Magnetization steps of spins 1 on a triangulated polyhedron with 7 vertices

All 7 sites have spin s = 1. H = Σ J Sᵢ·Sⱼ over 15 bonds:
J = 1 on 1–2, 1–4, 1–6, 2–3, 2–4, 2–6, 2–7, 3–4, 3–7, 4–5, 4–6, 4–7, 5–6, 5–7, 6–7
Bound the lowest energy E(S) of each total spin. With M the total Sᶻ, which M are provably the ground state's in H − hM?

Bounds on E(S) are rounded outwards (lower ones down, upper ones up). Gaps, steps and percentages come from the printed numbers.

The polarized state has E(7) = 15×1 = 15. A magnon Σ uᵢS⁻ᵢ lowers this by ε if εuᵢ = Σⱼ J sⱼ(uᵢ − uⱼ). Here Σⱼ J sⱼ is 3 on {1,3,5}, 5 on {2,6,7} and 6 on {4}, which leads to ε(ε − 5)(ε − 7)(ε² − 9ε + 17)² = 0. The largest ε is 7. With each spin split into 2s spins 1/2, magnons are bosons whose hard cores and SᶻSᶻ repulsion (J > 0) only raise the energy, so E(7 − k) ≥ 15 − 7k, and ε is the saturation field. A mode with this ε has u = 1 on {1,2,3,5,6,7} and −6 on {4}.

For S = 5, split H − 6M into solvable pieces, whose minima add up to a lower bound. S(A) sums the spins on the sites A, and a ⊗ b → c gives the sizes of two spins and of their sum. M′ is a piece's own M:
  0.5 S₄·S(1,3,5) − 1.5M′ is least at 1 ⊗ 3 → 2: 0.5×(−4) − 1.5×2 = −5
  0.25 S(1,2,6)² − 1.5M′ is least at spin 2: 0.25×6 − 1.5×2 = −1.5; likewise S(2,3,7)² and S(5,6,7)²
  0.25 S(1,2,4,6)² − 1.5M′ is least at spin 2: 0.25×6 − 1.5×2 = −1.5; likewise S(2,3,4,7)² and S(4,5,6,7)²
Bonds in several pieces get their full J: 2×0.5 = 1 on 1–2, 1–4, 2–4, 2–6 (and bonds equivalent by symmetry). The pieces' fields total 3×1.5 = 4.5 on 1, 3, 5; 4×1.5 = 6 on 2, 4, 6, 7. The field missing on single spins costs at most 3×1.5×1 = 4.5. Subtract the squares' s(s+1) terms, 10.5. The sum is −5 − 3×1.5 − 3×1.5 − 4.5 − 10.5 = −29, so at M = S, E(S) ≥ −29 + 6S.

A moment bound minimizes ⟨H⟩ requiring only ⟨O†O⟩ ≥ 0 for spin polynomials O of a given degree (at degree 3, scalars and vectors on connected sites), and that S² acts as S(S+1) in the moments used. From degree 2 it also uses two facts about a sector's lowest state: ⟨[H, Sᵢ·Sⱼ×Sₖ]⟩ = 0, and ⟨[O, [H, O]]⟩ ≥ 0 for O = Σ c Sᵢ·Sⱼ. At S = 5 the sizes are 6 (<0.1 s), 56 (<0.1 s) and 286 (0.5 s) moments. Certified bounds on E(S), with the pieces retuned for each S:
S | multiplets | magnons ≥ | pieces ≥ | degree 1 ≥ | degree 2 ≥ | degree 3 ≥ | trial ≤
6 | 6 | 8.000 | 7.200 | 2.588 | 7.999 | 7.999 | 8.000
5 | 21 | 1.000 | 1.000 | −2.382 | 1.999 | 1.999 | 2.001
4 | 49 | −6.000 | −4.143 | −6.307 | −2.344 | −2.303 | −2.302
3 | 84 | −13.000 | −8.000 | −9.178 | −5.654 | −5.571 | −5.553
2 | 105 | −20.000 | −11.000 | −10.981 | −7.927 | −7.798 | −7.772
1 | 91 | −27.000 | −12.350 | −11.691 | −9.100 | −8.893 | −8.789
0 | 36 | −34.000 | −12.500 | −10.907 | −9.145 | −8.851 | −8.775

Relative to the spectrum's width, about 15 + 8.789 = 23.789, the worst gaps to the trial energies are 106% for magnons (at S = 0), 16% for pieces (at S = 0), 23% for degree 1 (at S = 6), 1.6% for degree 2 (at S = 0) and 0.44% for degree 3 (at S = 1).

M = S is lowest wherever its trial energy − hS is below the lower bound − hS′ of every other spin S′. That proves these steps below saturation:
  M = 1 between h = −8.789 + 8.851 = 0.062 and −7.798 + 8.789 = 0.991
  M = 2 between h = −7.772 + 8.893 = 1.121 and −5.571 + 7.772 = 2.201
  M = 3 between h = −5.553 + 7.798 = 2.245 and −2.303 + 5.553 = 3.25
  M = 4 between h = −2.302 + 5.571 = 3.269 and 1.999 + 2.302 = 4.301
  M = 5 between h = 2.001 + 2.303 = 4.304 and 8 − 2.001 = 5.999
  M = 6 between h = 8 − 1.999 = 6.001 and 15 − 8 = 7
The widest of these, at 5/7 of the full M, spans 24% of the saturation field. The table leaves M = 0 undecided.